12 + 8 unequal charges on the sphere S² with the long-range repulsion −r

20 classical particles lie on the unit sphere in ℝ³: 12 of kind A with charge q = 1 and 8 of kind B with charge q = 4. A pair at chord distance r has the energy qq′ times −r. Enclose the lowest total energy E₀.

Bounds are rounded outwards (lower ones down, upper ones up). Unless stated otherwise, gaps come from the printed bounds.

With t = x·y = 1 − r²/2, two unit charges have f(t) = −(2 − 2t)^(1/2). The zonal polynomials of S² are P₁ = t, P₂ = (3t² − 1)/2, P₃ = (5t³ − 3t)/2, P₄ = (35t⁴ − 30t² + 3)/8, … By the addition theorem, Σ_ij z_i z_j P_k(t_ij) ≥ 0 for any weights z.

First take z = q. Then any h = Σ c_k P_k ≤ f with c₁, c₂, … ≥ 0 gives E₀ ≥ [1936c₀ − 140h(1)]/2, as Σq = 44 and Σq² = 140. That is the Delsarte–Yudin problem for M = 484/35 ≈ 13.829 equal particles. If their low multipoles vanished, a particle's partners would have Σ t^j = M⟨t^j⟩ − 1, with the uniform average ⟨t^j⟩, that is −1, 3.6095, −1, 1.7657, −1, 0.9755, … The best h of degree m touches f at the nodes t of their Gauss or Radau rule, with weights w, and proves 70 Σ w f. The table uses the unrounded t and w.
m | t (w) | f(t) | lower bound
1 | −0.078 (12.83) | −1.468 | −1318.6
2 | −1 (3.14), 0.221 (9.69) | −2.000, −1.249 | −1286.3
3 | −0.627 (6.12), 0.423 (6.7) | −1.804, −1.074 | −1277.23
4 | −1 (1.27), −0.403 (6.07), 0.496 (5.48) | −2.000, −1.675, −1.004 | −1275.56
5 | −0.862 (2.48), −0.278 (5.3), 0.519 (5.04) | −1.930, −1.599, −0.9813 | −1275.28

A single h touches f at the same t for all pairs, whatever their charges. Instead give pairs of the kinds a and b their own h_ab = c_ab + Σ G_k[a, b] P_k ≤ f. If the matrices G_k are positive semidefinite, each multipole term T_k = ½ Σ_ij q_i q_j G_k[a_i, a_j] P_k(t_ij) is nonnegative, and E is a constant plus Σ_pairs qq′(f − h_ab) + Σ T_k. A certificate of degree 4, checked in interval arithmetic, is
h_AA = −1.3421 + 0.7874 P₁ + 0.1693 P₂ + 0.0665 P₃ + 0.0265 P₄
h_AB = −1.34313 + 0.7757 P₁ + 0.155 P₂ + 0.0495 P₃ + 0.0133 P₄
h_BB = −1.34691 + 0.7642 P₁ + 0.142 P₂ + 0.0378 P₃ + 0.0069 P₄
The G_k pass an exact positivity test, with determinants 2.1×10⁻⁵, 1.6×10⁻⁵, 6.3×10⁻⁵, 6.0×10⁻⁶. The constant is qq′c_ab for each pair, less ½q² Σ_k G_k[a, a] for each particle:
E₀ ≥ 66 × (−1.3421) + 384 × (−1.34313) + 448 × (−1.34691) − 6 × 1.0497 − 64 × 0.9509 = −1274.912.

Semidefinite programs give the best certificates. The middle columns are the dual optimum's nearest shell with at least 0.05 partners, as t (partners), and are uncertified.
degree | A around A | A around B | B around B | lower bound | seconds
1 | 0.031 (11) | −0.043 (12) | −0.124 (7) | −1318.2 | 0.04
2 | 0.375 (9.31) | 0.268 (8.62) | 0.15 (5.46) | −1285.9 | 0.1
4 | 0.728 (6.89) | 0.546 (3.75) | 0.37 (3.86) | −1274.858 | 0.1
5 | 0.809 (4.5) | 0.569 (3.98) | 0.371 (3.61) | −1274.330 | 0.2
7 | 0.834 (4.17) | 0.604 (2.91) | 0.376 (3.83) | −1274.121 | 0.2
12 | 0.856 (3.89) | 0.609 (2.05) | 0.395 (3.89) | −1274.0269 | 0.4
20 | 0.857 (3.84) | 0.61 (2.05) | 0.394 (3.89) | −1274.0260 | 0.8

The best of 800 numerical descents (point group C2) has its nearest pairs in these ranges (up to four in a row).
pairs | t (partners) | energy of all such pairs
A around A | 0.9 to 0.73 (4.17), 0.61 to 0.4 (3.17), 0.33 (0.67), 0.23 (0.33) | −63.7062
A around B | 0.67 to 0.59 (1.75), 0.51 (0.25), 0.36 to 0.31 (0.75), 0.21 to 0.09 (1.25) | −577.2060
B around B | 0.42 to 0.36 (3.75), −0.38 (0.5), −0.5 to −0.58 (2.25), −0.97 to −0.98 (0.5) | −633.0559
So −1274.0260 ≤ E₀ ≤ −1273.9681. Relative to the correlation energy (the 76.63 saved over random positions), the gap is 1.7% with a single h of degree 5, and with matrices 58% at degree 1, 16% at 2, 1.2% at 4, 0.47% at 5, 0.20% at 7, 0.077% at 12 and 0.076% at 20.

From unrounded values, the last gap comes from f − h on AB pairs (17%), T₃ (16%), T₄ (11%), T₉ (10%) and other terms, each no larger (46% in all). In the degree-20 certificate, the top eigenvectors of G₁, G₂, …, times the charges, weight a B 3.92, 3.55, 2.81, 1.85, 0.67 times as much as an A, against the charge ratio 4.